Solvable potentials from below for a quartic-plus-sextic potential in two dimensions

(a) A particle in two dimensions has H = −∇² + V with V = r⁶/2 + 4r⁴ (ħ²/2m = 1). E₀ < E₁ < … are its levels with angular momentum ℓ = 2. Bound the first levels from below, each by its own solvable potential, and enclose the spacing E₁ − E₀.
(b) As in (a), with V = 4r⁶ + 4r⁴.

Bounds are rounded outwards (lower ones down, upper ones up). Percentages and bounds on E₁ − E₀ come from the rounded numbers as printed.

(a) Writing ψ = r²e^(2iθ)f(r) makes f a radial function in 6 dimensions, with ∇²f = f″ + 5f′/r and weight r⁵.

By the min–max principle, V ≥ V₀ + C everywhere puts each level at least C above the matching level of V₀. The best V₀ can differ for each n.

Level n = 0. The harmonic potential V₀ = 9r² has levels eₙ = 3(4n + 6). Since
  V − V₀ + 73/16 = r⁶/2 + 4r⁴ − 9r² + 73/16 = (r² − 1)²(r²/2 + 4) + (r² − 3/4)² ≥ 0
min–max gives E₀ ≥ 18 − 73/16 = 215/16.

Level n = 1. The harmonic potential V₀ = 16r² has levels eₙ = 4(4n + 6). Since
  V − V₀ + 40/3 = r⁶/2 + 4r⁴ − 16r² + 40/3 = (r² − 8/5)²(r²/2 + 4/5) + (24/5)(r² − 23/15)² ≥ 0
min–max gives E₁ ≥ 40 − 40/3 = 80/3.

Level n = 2. With the same comparison to V₀ = 16r², min–max gives E₂ ≥ 56 − 40/3 = 128/3.

Upper bounds. The eigenvalues of H on any two-dimensional subspace, its Ritz values, lie above E₀ and E₁ in turn. Take φ = √r·e^(−9r²/4) and the orthogonal χ = (r² − 7/9)φ. Matrix elements are taken as (g, Hh) = ∫(g′h′ + Vgh). Averaging over the normalized φ², ⟨rⁿ⁺²⟩/⟨rⁿ⟩ = (n + 7)/9, so ⟨1/r²⟩ = 9/5, ⟨r²⟩ = 7/9, ⟨r⁴⟩ = 7/9, ⟨r⁶⟩ = 77/81, ⟨r⁸⟩ = 1001/729 and ⟨r¹⁰⟩ = 5005/2187. Then
  (φ, Hφ) = ⟨r⁶/2 + 4r⁴ + 81r²/4 − 9/2 + 1/(4r²)⟩ = 77/162 + 28/9 + 63/4 − 9/2 + 9/20 = 6191/405
  (φ, Hχ) = ⟨r⁸/2 + 65r⁶/18 + 617r⁴/36 − 117r²/4 + 19/4 − 7/(36r²)⟩ = 1001/1458 + 5005/1458 + 4319/324 − 91/4 + 19/4 − 7/20 = −1094/1215
  (χ, Hχ) = ⟨r¹⁰/2 + 29r⁸/9 + 4643r⁶/324 − 4178r⁴/81 + 79r²/2 − 14/3 + 49/(324r²)⟩ = 5005/4374 + 29029/6561 + 357511/26244 − 29246/729 + 553/18 − 14/3 + 49/180 = 177184/32805
  ‖χ‖² = ⟨r⁴ − 14r²/9 + 49/81⟩ = 7/9 − 98/81 + 49/81 = 14/81
The Ritz values solve (E − 6191/405)(E − 12656/405) = 598418/127575, so E₀ ≤ 18847/810 − √((431/54)² + 598418/127575) < 15.0 and E₁ ≤ 18847/810 + √((431/54)² + 598418/127575) < 31.6.

So 13.4 ≤ E₀ ≤ 15.0 and 26.6 ≤ E₁ ≤ 31.6, which gives 11.6 ≤ E₁ − E₀ ≤ 18.2. Numerically (not certified) the levels are 14.94, 31.31 and 50.32, so the lower bounds 13.4, 26.6 and 42.6 miss by 9.4%, 29% and 47% of the first spacing.

(b) Level n = 0. The harmonic potential V₀ = 16r² has levels eₙ = 4(4n + 6). Since
  V − V₀ + 25/3 = 4r⁶ + 4r⁴ − 16r² + 25/3 = 4r²(r² − 1)² + 12(r² − 5/6)² ≥ 0
min–max gives E₀ ≥ 24 − 25/3 = 47/3.

Level n = 1. The harmonic potential V₀ = 25r² has levels eₙ = 5(4n + 6). Since
  V − V₀ + 53/3 = 4r⁶ + 4r⁴ − 25r² + 53/3 = 4r²(r² − 1)² + 12(r² − 29/24)² + 7/48 ≥ 0
min–max gives E₁ ≥ 50 − 53/3 = 97/3.

Level n = 2. With the same comparison to V₀ = 25r², min–max gives E₂ ≥ 70 − 53/3 = 157/3.

Upper bounds. Take φ = √r·e^(−3r²) and the orthogonal χ = (r² − 7/12)φ. Averaging over the normalized φ², ⟨rⁿ⁺²⟩/⟨rⁿ⟩ = (n + 7)/12, so ⟨1/r²⟩ = 12/5, ⟨r²⟩ = 7/12, ⟨r⁴⟩ = 7/16, ⟨r⁶⟩ = 77/192, ⟨r⁸⟩ = 1001/2304 and ⟨r¹⁰⟩ = 5005/9216. Then
  (φ, Hφ) = ⟨4r⁶ + 4r⁴ + 36r² − 6 + 1/(4r²)⟩ = 77/48 + 7/4 + 21 − 6 + 3/5 = 4549/240
  (φ, Hχ) = ⟨4r⁸ + 5r⁶/3 + 101r⁴/3 − 39r² + 19/4 − 7/(48r²)⟩ = 1001/576 + 385/576 + 707/48 − 91/4 + 19/4 − 7/20 = −583/480
  (χ, Hχ) = ⟨4r¹⁰ − 2r⁸/3 + 1177r⁶/36 − 2543r⁴/36 + 79r²/2 − 7/2 + 49/(576r²)⟩ = 5005/2304 − 1001/3456 + 90629/6912 − 17801/576 + 553/24 − 7/2 + 49/240 = 66283/17280
  ‖χ‖² = ⟨r⁴ − 7r²/6 + 49/144⟩ = 7/16 − 49/72 + 49/144 = 7/72
The Ritz values solve (E − 4549/240)(E − 9469/240) = 339889/22400, so E₀ ≤ 7009/240 − √((41/4)² + 339889/22400) < 18.3 and E₁ ≤ 7009/240 + √((41/4)² + 339889/22400) < 40.2.

So 15.6 ≤ E₀ ≤ 18.3 and 32.3 ≤ E₁ ≤ 40.2, which gives 14.0 ≤ E₁ − E₀ ≤ 24.6. Numerically (not certified) the levels are 18.14, 39.65 and 65.36, so the lower bounds 15.6, 32.3 and 52.3 miss by 12%, 34% and 61% of the first spacing.